Three strictly correlated electrons in a Gaussian cloud

In continuous three-dimensional space, three electrons have a density ρ ∝ exp(−r²). Pairs at distance d repel with w = 1/d. V is the least mean repulsion of any plan, a joint distribution of the 3 positions with density ρ.

Bounds on V and on integrals are rounded outwards (lower ones down, upper ones up), and percentages come from the printed numbers. The tangent's constant term is rounded down.

For a closed-form bound, project each position stereographically to a unit vector X in four dimensions, with r = 1.2 on the equator. Then 1/d = cc′/|X − X′| for c² = 2.4/(1.44 + r²). By its tangent in |X − X′|² near 1.7², 1/|X − X′| is at least 0.6787 + 0.2035 X·X′. The pair sums are squares of Σc and ΣcX less self-terms, and a mean square is at least the squared mean. With ∫ρc ≥ 2.857, ∫ρc² ≤ 2.807 and |∫ρcX| ≥ 0.54, this gives V ≥ ½[0.6787(2.857² − 2.807) + 0.2035(0.54² − 2.807)] ≥ 1.56.

Upper bounds. The mean number N(r) within r is 1, 2 at r = 0.885, 1.30. Cut ρ into 1200 thin shells of equal weight, deal them into 400 equally likely configurations, optimize each one's angles and rotate it at random. Placing electrons at N(r) = t, 1 + t, 2 + t for 0 < t < 1 gives V ≤ 1.60535, the zigzag t, 2 − t, 2 + t gives 1.57479, and annealing the deal gives 1.56489 (2 s).

Lower bounds. Suppose w ≥ g = u(r) + u(r′) + Σ_{l≤L} K_l(r, r′) P_l(cos θ) at all radii and mutual angles θ, where each kernel K_l is positive semidefinite. Summed over all pairs and self-pairs, its term is a sum of squared multipole moments, which average at least those of ρ (zero for l > 0). So V ≥ 2∫ρu + ½∬ρρK₀ − ½Σ∫ρK_l(r, r). A semidefinite program finds g in 18 radial splines, and interval arithmetic checks it everywhere, lowering it slightly where needed. Gaps to the best plan are relative to its repulsion:
L | unknowns | V ≥ | gap | time | g at r = r′ = 1.1
0 | 171 | 1.38785 | 11% | 5 s | 0.455
1 | 342 | 1.56433 | 0.036% | 7 s | 0.614 + 0.179 cos θ
2 | 513 | 1.56434 | 0.035% | 8 s | 0.614 + 0.178 cos θ
3 | 684 | no gain | 0.035% | 9 s | 0.614 + 0.178 cos θ
Terms of g under 0.0005 in size are left out.

So 1.56434 ≤ V ≤ 1.56489. What follows is uncertified.

The bound's derivative approximates the Kantorovich potential v = δV/δρ; a trap −v would balance the repulsion. The last three columns are averages over the best plan, for an electron at r and for the count within r:
r | N(r) | ρ | v − v(1.9) | r² × outward force | distance to nearest neighbour | count's variance
0.47 | 0.21 | 0.43 | 0.690 | 0.10 | 1.7 | 0.16
0.71 | 0.60 | 0.33 | 0.569 | 0.27 | 1.5 | 0.24
0.84 | 0.89 | 0.27 | 0.499 | 0.38 | 1.6 | 0.37
0.97 | 1.21 | 0.21 | 0.428 | 0.51 | 1.7 | 0.21
1.1 | 1.53 | 0.16 | 0.359 | 0.64 | 1.7 | 0.29
1.2 | 1.77 | 0.13 | 0.307 | 0.74 | 1.8 | 0.55
1.4 | 2.19 | 0.076 | 0.208 | 0.93 | 1.7 | 0.54
1.5 | 2.36 | 0.057 | 0.162 | 1.01 | 1.7 | 0.45
1.9 | 2.80 | 0.015 | 0 | 1.30 | 2.2 | 0.16

How closely the rounded series for g follow w at r = r′ = 1.1:
θ | w | L = 1 | L = 2
15° | 3.482 | 0.787 | 0.786
30° | 1.756 | 0.769 | 0.768
45° | 1.188 | 0.741 | 0.740
60° | 0.909 | 0.704 | 0.703
75° | 0.747 | 0.660 | 0.660
90° | 0.643 | 0.614 | 0.614
105° | 0.573 | 0.568 | 0.568
120° | 0.525 | 0.525 | 0.525
150° | 0.471 | 0.459 | 0.460
180° | 0.455 | 0.435 | 0.436

Each program's dual is a relaxed pair distribution. In any plan 3 + 2⟨Σ_{i<j} P_l(cos θ)⟩ is a mean square, but these distributions need to keep it nonnegative only for l ≤ L:
l | L = 1 | L = 2 | plan
1 | 0.1 | 0.1 | 0.1
2 | 2.3 | 2.3 | 2.4
3 | 5 | 5 | 5
4 | 1.5 | 1.5 | 1.8
5 | 2.7 | 2.7 | 2.5
6 | 4 | 4 | 4

Some of the plan's configurations, as radii and angles from the outermost, with their repulsion before rounding:
1.6 at 0°, 1.5 at 125°, 0.36 at 116°: repulsion 1.50
1.4 at 0°, 1.4 at 118°, 0.54 at 120°: repulsion 1.58
1.9 at 0°, 0.95 at 113°, 0.66 at 107°: repulsion 1.54
2.0 at 0°, 0.81 at 110°, 0.76 at 108°: repulsion 1.53
2.2 at 0°, 0.84 at 109°, 0.68 at 103°: repulsion 1.48